Stability against breakup of charges (−2, +3, +2, −2) of masses (5, 1.5, 1.5, 1) in a plane

Four point charges move in a continuous plane, with H = Σ pᵢ²/2mᵢ + Σᵢ<ⱼ qᵢqⱼ/rᵢⱼ and ħ = 1. Particles 1 to 4 have charges −2, +3, +2, −2 and masses 5, 1.5, 1.5, 1. E is the bottom of the spectrum, at zero total momentum. Labels such as 12 name groups of particles. Is there a bound state, and by how much?

All bounds are rounded outwards (lower ones down, upper ones up), with T and the required −V rounded up. Percentages come from the printed numbers and, except the first trial function's, are rounded down.

By the HVZ theorem the continuum starts at the lowest breakup into two fragments. A trial energy proves binding only against lower bounds on those. A fragment with no attraction counts as 0, and a pair with attraction −g/r and ν = 1/mᵢ + 1/mⱼ has −2g²/ν. Triples are bounded below by a verified local energy (Barta) or by their pairs. Upper bounds come from Gaussians or from their own breakups. Rounded outwards:
12: g = 6, ν = 13/15, energy [−83.077, −83.076]
13: g = 4, ν = 13/15, energy [−36.924, −36.923]
24: g = 6, ν = 5/3, energy −43.2
34: g = 4, ν = 5/3, energy −19.2
123: [−83.195, −83.076], not shown to be below its pair 12
124: [−92.997, −92.568], at least 11% below its pair 12
134: [−37.077, −36.962], at least 0.10% below its pair 13
234: [−43.306, −43.200], not shown to be below its pair 24

The breakups are:
fragments | their charges | energy
12 + 34 | +1, 0 | [−102.277, −102.276]
124 + 3 | −1, +2 | [−92.997, −92.568]
123 + 4 | +3, −2 | [−83.195, −83.076]
13 + 24 | 0, +1 | [−80.124, −80.123]
234 + 1 | +3, −2 | [−43.306, −43.200]
134 + 2 | −2, +3 | [−37.077, −36.962]
14 + 23 | −4, +5 | 0
The lowest is 12 + 34.

A first trial function is exp(−Σ aᵢⱼrᵢⱼ²), with a₁₂ = 75, a₁₃ = 0.23, a₂₄ = 0.14, a₃₄ = 9.0 and the rest zero. Its kinetic energy is Σaν ≈ (75 × 13/15 + 0.23 × 13/15 + 0.14 × 5/3 + 9.0 × 5/3) ≈ 80.4. Each ⟨1/r⟩ is √(2π/Ω), where Ω is the pair's resistance in a network of conductances aᵢⱼ: Ω₁₂ = 0.01332, Ω₁₃ = 2.720, Ω₁₄ = 2.747, Ω₂₃ = 2.724, Ω₂₄ = 2.750, Ω₃₄ = 0.1100. The potential energy is −6 × 21.72 − 4 × 1.520 + 4 × 1.512 + 6 × 1.519 − 6 × 1.512 − 4 × 7.558 ≈ −160.5. The total, about −80.1, is 22% short of −102.277.

Sums of such Gaussians, with every aᵢⱼ locally optimized as a random search adds terms, under a growing cap on their widths, give in ball arithmetic the upper bounds U. Margins are relative, and rounded down.
Gaussians | U | margin below −102.277 | seconds
1 | −80.2 | −21.6% | 0.06
3 | −96.9 | −5.26% | 0.2
8 | −101.7 | −0.565% | 0.6
20 | −104.598 | 2.26% | 1.2
60 | −105.610 | 3.25% | 2.5
200 | −105.730 | 3.37% | 9.1

U first passes −102.277 with 20 Gaussians. The system is bound, by at least 3.45. A separate splitting of H into triples gives E ≥ −119.57, so the binding energy is at most 17.3.

In the last trial state (⟨1/r⟩ is rounded so as to raise the energy, and ⟨r⟩ is uncertified):
pairs | qᵢqⱼ | ⟨1/r⟩ | ⟨r⟩ | ⟨r⟩ of the pair alone
12 | −6 | 25.692 | 0.0813 | 0.0722
13 | −4 | 7.4762 | 0.274 | 0.108
14 | +4 | 7.0086 | 0.248 | –
23 | +6 | 5.5331 | 0.290 | –
24 | −6 | 8.7769 | 0.243 | 0.139
34 | −4 | 8.9924 | 0.218 | 0.208
Its potential energy is thus V ≤ −211.45, and its kinetic energy is found to be T ≤ 91.517/m₁ + 90.075/m₂ + 14.860/m₃ + 17.471/m₄. For other masses the same state, best dilated, gives E ≤ −V²/(4T). That proves binding if it's below each breakup whose fragments don't have opposite charges, since a 1/r tail binds any that do. For example:
change | T | E ≤ | those breakups ≥ | verdict
m₁ × 0.8 | 110.31 | −101.33 | −97.75 (12 + 34) | bound
m₁ × 1.25 | 102.08 | −109.50 | −106.30 (12 + 34) | bound
m₂ × 0.8 | 120.75 | −92.56 | −88.88 (12 + 34) | bound
m₂ × 1.25 | 93.722 | −119.26 | −117.39 (12 + 34) | bound
m₃ × 0.8 | 108.21 | −103.29 | −100.54 (12 + 34) | bound
m₃ × 1.25 | 103.75 | −107.73 | −103.95 (12 + 34) | bound
m₄ × 0.8 | 110.10 | −101.52 | −99.78 (12 + 34) | bound
m₄ × 1.25 | 102.24 | −109.32 | −104.90 (12 + 34) | bound
At the original masses it's enough that −V ≥ 207.99 > √(4 × 105.74 × 102.277). The repulsions add up to at most 61.24 and can only raise thresholds, so they could all be 5.6% stronger.